The saturation field of the Hubbard model on a two-dimensional net with four-rings, 10-rings and four sites per cell

Spin-½ electrons move on an infinite two-dimensional lattice with sites A, B, C and D in each cell. Each cell's bonds, with the far end's cell offset in brackets, are of three types:
  α: A–D, C–B(1,1)
  β: B–C, D–A(1,0)
  γ: C–D, B–A(1,0)
Each site has three bonds.

  H = −Σ_bonds t T_ij + Σ_sites (U/2) q_i²,

with T_ij = Σ_σ (c†_iσ c_jσ + h.c.) and q_i = n_i − 1. Here t = 1 and U = 4. There is n = 1 electron per site. A field adds −ω times the total Sᶻ. What is the least ω = ω_c at which the state with all spins up is a ground state?

Bounds are rounded outwards (lower ones down, upper ones up), and Lanczos's values of Δ up. Percentages come from the printed bounds.

A lower bound on ω_c. The polarized state cannot hop, and is an eigenstate of H with energy 0 per site. If one flipped spin changes H by Δ, a dilute gas of them wins for ω < −Δ. Apply S⁻_A − S⁻_B + S⁻_C − S⁻_D, summed over the cells R with phase exp(ik·R) at k = (0, 0). Lanczos's recursion from this state has the diagonal elements 0, 4, 4, 4, 4 and squared couplings 12, 32/3, 22/3, 90/11. Two vectors give Δ = 2 − √(4 + 12) ≤ −2.0000, and further ones −2.4814, −2.5870 and −2.6165.
A larger basis has every configuration, up to translation, that H reaches in a few steps from a flip within one site. With 120 of them, the lowest Δ is about −2.619 at k = (0, 0), −2.522 at (0, π/2), −2.377 at (π/2, 0), −2.470 at (2π/3, −2π/3), −2.271 at (2π/3, 2π/3), −1.975 at (π, 0) and −2.255 at (π, π/2). At k = (0, 0) the proved bounds are:
steps | configurations | ω_c is at least
1 | 16 | 2.0000
2 | 36 | 2.4859
3 | 68 | 2.5888
4 | 120 | 2.6192
6 | 272 | 2.6405
9 | 620 | 2.6433
Going on to 768 configurations adds nothing at this precision.
The flip can also fall apart. A hole at k = (0, 0) changes H by at most −1.0000, and a distant down electron at k = (0, 0) by at most −1.0000, so ω_c ≥ 2, which is no better.

An upper bound. Spread the terms of one cell of H − ωSᶻ over equivalent places in a cluster operator h, or in several (I, II, …). The whole is then a positive sum of symmetric copies of these, so if all spins up is lowest in each, it is an exact ground state. The table has the least ω for which this was proved, with each type of term's total shared equally and with the shares optimized. In equal sharing, each of several clusters counts once for every symmetric copy that it has per cell. All sites are equivalent. Sites are named by position, so B10 is site B of cell (1,0).
row | sites | bonds | equal weights | optimized | excess over 2.6433 | seconds
(a) | B00 A10; B00 C00; A00 D00 | 1γ; 1β; 1α | 4.325 | 4.325 | 64% | <0.1
(b) | B00 C00 D00; A00 C00 D00 | 1β 1γ; 1α 1γ | 4.776 | 3.773 | 43% | 0.1
(c) | A00 B00 C00 D00 | 1α 1β 1γ | 4.175 | 3.559 | 35% | 0.1
(d) | A00 C00 D00 A10 | 1α 1β 1γ | 4.681 | 3.465 | 31% | <0.1
(e) | A00 B00 C00 D00 A10 | 1α 2β 2γ | 4.222 | 3.308 | 25% | 0.2
(f) | A00 B00 C00 D00 A10 B11 | 2α 2β 2γ | 4.077 | 3.180 | 20% | 0.6
(g) | B00 C00 D00 A10 B10 C10 D10 | 1α 3β 3γ | 6.015 | 3.164 | 20% | 3
(h) | A00 B00 C00 D00 A10 D10 B11 | 3α 2β 2γ | 4.841 | 3.086 | 17% | 3

Row (a), with sites numbered from 1 as listed, has bonds γ 12 in I, β 12 in II and α 12 in III. At ω = 4.33, take
  h on I = −2 T_12 + 2.666(q_1² + q_2²)/2 − 5.774(Sᶻ_1 + Sᶻ_2)/2.
  h on II = −2 T_12 + 2.667(q_1² + q_2²)/2 − 5.773(Sᶻ_1 + Sᶻ_2)/2.
  h on III = −2 T_12 + 2.667(q_1² + q_2²)/2 − 5.773(Sᶻ_1 + Sᶻ_2)/2.
All spins up has −2.887, −2.8865 and −2.8865. With Sᶻ lower by ½, 1, 3/2, … the lowest levels exceed that by about 0.78, 0.004, 3.66, 5.77 on I; 0.78, 0.004, 3.66, 5.77 on II; 0.78, 0.004, 3.66, 5.77 on III. So ω_c ≤ 4.33. The table's 4.325 has a separate certificate, not shown, with less rounded coefficients.

Row (b) has bonds β 12, γ 23 in I and α 13, γ 23 in II. At ω = 3.78, take
  h on I = −2 T_12 − 0.995 T_23 + 1.336 q_1² + 2.881 q_2² − 0.224 q_3² − 2.52 Sᶻ_1 − 3.771 Sᶻ_2 − 1.256 Sᶻ_3.
  h on II = −2 T_13 − 1.005 T_23 + 1.33 q_1² − 0.214 q_2² + 2.891 q_3² − 2.52 Sᶻ_1 − 1.269 Sᶻ_2 − 3.784 Sᶻ_3.
All spins up has −3.7735 and −3.7865. The levels exceed that by about 0.08, 0.005, 0.69, 1.51, 5.62, 7.55 on I; 0.09, 0.006, 0.71, 1.52, 5.64, 7.57 on II. So ω_c ≤ 3.78. The table's 3.773 has a separate certificate.

Row (e) has bonds α 14, β 23 45, γ 25 34. At ω = 3.31, take
  h = −2 T_14 − 0.255 T_23 − 1.745 T_45 − 0.255 T_25 − 1.745 T_34 + 0.943 q_1² − 0.179 q_2² + 1.215 q_3² + 4.806 q_4² + 1.215 q_5² − 2.318 Sᶻ_1 − 0.567 Sᶻ_2 − 2.151 Sᶻ_3 − 6.052 Sᶻ_4 − 2.152 Sᶻ_5.
All spins up has −6.62. The levels exceed that by about 0.001, 0.002, 0.19, 0.64, 2.05, 2.58, 3.98, 4.60, 10.80, 13.24. So ω_c ≤ 3.31. The table's 3.308 has a separate certificate.

Row (f) has bonds α 14 36, β 23 45, γ 25 34. At ω = 3.18, take
  h = −2(T_14 + T_36)/2 − 2(T_23 + T_45)/2 − 0.269 T_25 − 1.731 T_34 + 0.635(q_1² + q_6²)/2 + 1.337(q_2² + q_5²)/2 + 6.028(q_3² + q_4²)/2 − 2.218(Sᶻ_1 + Sᶻ_6)/2 − 2.65(Sᶻ_2 + Sᶻ_5)/2 − 7.852(Sᶻ_3 + Sᶻ_4)/2.
All spins up has −6.36. The levels exceed that by about 0.28, 0.00001, 0.52, 0.67, 1.38, 1.64, 2.59, 2.94, 5.33, 6.40, 10.82, 12.72. So ω_c ≤ 3.18.

Row (h) is best, and equal weights reach only 4.077. Result: 2.6433 ≤ ω_c ≤ 3.086. So no larger complex can lie more than 0.4427 per flip below the best of the trial states. The upper bound comes from row (h), by a separate certificate that is not shown.